Grand potential of free fermions on the martini lattice at T = 1/2

The infinite martini lattice has sites A, B, C and D in each cell (r₁,r₂). The bonds are A–B, A–C, A–D(0,−1), B–C, B–D(−1,0), C–D and their translates, where a bare letter means cell 0. Spinless fermions hop with the one-particle matrix h, whose elements are −1 on every bond, at zero chemical potential. With Boltzmann's constant 1, bound W = −T ln 2 − Ω, where Ω is the grand potential per site.

Bounds are rounded outwards (lower ones down, upper ones up), and the gaps between them come from the printed numbers.

Over h's eigenvalues ε, Ω = ⟨ε⟩/2 − T⟨ln 2cosh(ε/2T)⟩. So W is the mean of g(x) = (1/2) ln cosh(√x) over the spectrum of x = h². As a sum of T ln(1 + x/ν²) over Matsubara frequencies ν, g has derivatives of alternating sign. The largest absolute row sum of h is 3, so x ≤ 9.

Summing the squares in a row of hᵏ gives the diagonal of h²ᵏ.
At A, B and C, h²: 3×1² = 3; h⁴: 3² + 6×1² = 15; h⁶: 3×5² + 2² + 10×1² = 89; h⁸: 15² + 2×8² + 4×7² + 2² + 20×1² = 573.
At D, h²: 3×1² = 3; h⁴: 3² + 6×1² = 15; h⁶: 3×5² + 12×1² = 87; h⁸: 15² + 6×7² + 3×2² + 18×1² = 549.

For k = 0, 1, …, the moments mₖ = ⟨xᵏ⟩ begin 1, 3, 15, 177/2, 567, 3858, 55137/2, 204942. The means of (9 − x)xᵏ begin 6, 12, 93/2, 459/2, 1245, 14307/2.

A Gauss, Radau or Lobatto rule replaces the spectrum by a few weighted nodes with the same moments up to order K, fixing none, one or both ends of x's range as nodes. The others are the roots of a polynomial that is orthogonal under the weight which vanishes at those ends. The rule integrates a Hermite interpolant of g, whose remainder has one sign, so rules with a node at 0 give lower bounds and the others upper bounds.
K = 1: Lobatto gives (2/3) g(0) + (1/3) g(9), so W ≥ 0.384.
   Gauss gives g(3), so W ≤ 0.535.
K = 2: Radau gives (2/5) g(0) + (3/5) g(5), so W ≥ 0.466.
   Radau gives (6/7) g(2) + (1/7) g(9) ≈ 0.334 + 0.165, so W ≤ 0.499.
K = 3: Lobatto gives (10/31) g(0) + (768/1271) g(31/8) + (3/41) g(9) ≈ 0 + 0.39115 + 0.08449, so W ≥ 0.4756.
   Gauss, from the roots of 4x² − 29x + 27, gives 0.6236 g((29 − √409)/8) + 0.3764 g((29 + √409)/8) ≈ 0.1467 + 0.3377, so W ≤ 0.4844.
K = 4: Radau, from the roots of 18x² − 166x + 299, gives (71/299) g(0) + 0.50094 g((83 − √1507)/18) + 0.26160 g((83 + √1507)/18) ≈ 0 + 0.2295 + 0.2503, so W ≥ 0.4798.
   Radau, from the roots of 60x² − 364x + 263, gives 0.5406 g((91 − 4√271)/30) + 0.42094 g((91 + 4√271)/30) + (71/1847) g(9) ≈ 0.10031 + 0.33752 + 0.04439, so W ≤ 0.4823.
K = 5: Lobatto, from the roots of 263x² − 1897x + 2321, gives 0.16236 g(0) + 0.44871 g(1.5616) + 0.3587 g(5.651) + 0.030250 g(9) ≈ 0 + 0.14256 + 0.30357 + 0.03493, so W ≥ 0.48106.
   Gauss, from the roots of 142x³ − 1838x² + 6190x − 3567, gives 0.49515 g(0.72266) + 0.390285 g(4.50478) + 0.114567 g(7.71622) ≈ 0.080389 + 0.281695 + 0.119638, so W ≤ 0.48173.
K = 6: Radau, from the roots of 29x³ − 412x² + 1602x − 1337, gives (289/2674) g(0) + 0.440838 g(1.14412) + 0.372099 g(4.99417) + 0.078985 g(8.0686) ≈ 0 + 0.107520 + 0.288936 + 0.084940, so W ≥ 0.48139.
   Radau, from the roots of 133x³ − 1427x² + 4011x − 2050, gives 0.46123 g(0.65398) + 0.297240 g(3.69256) + 0.218928 g(6.38278) + (41/1814) g(9) ≈ 0.068388 + 0.185724 + 0.201374 + 0.026098, so W ≤ 0.48159.

Gaps are relative to the last row's midpoint, W ≈ 0.481, and some odd K are skipped.
K | W ≥ | W ≤ | gap/W
6 | 0.48139 | 0.48159 | 0.042%
7 | 0.481447 | 0.481508 | 0.013%
8 | 0.481462 | 0.481482 | 0.0042%
10 | 0.4814692 | 0.4814713 | 0.00044%
12 | 0.48147016 | 0.48147039 | 4.8×10⁻⁵%
These rules and 20 exact moments took 0.1 s. The high-temperature series begins 3/4 − 5/8 + 59/60 − 153/80 ≈ −0.8042, with growing terms from the second on. Over a range of T, K = 8 gives:
T | W ≥ | W ≤
2 | 0.178591 | 0.178592
1 | 0.317855 | 0.317856
1/2 | 0.481462 | 0.481482
1/4 | 0.61167 | 0.61251
1/8 | 0.6892 | 0.6936

The derivatives of ½√x tanh(√x/2T) and of √x alternate too. At K = 12, the first gives the energy −0.7043770 ≤ ⟨H − μN⟩ ≤ −0.7043742 per site, hence for the entropy s = (⟨H − μN⟩ − Ω)/T, 0.2473335 ≤ s ≤ 0.2473396. The second gives −0.7774 ≤ Ω ≤ −0.7719 at T = 0.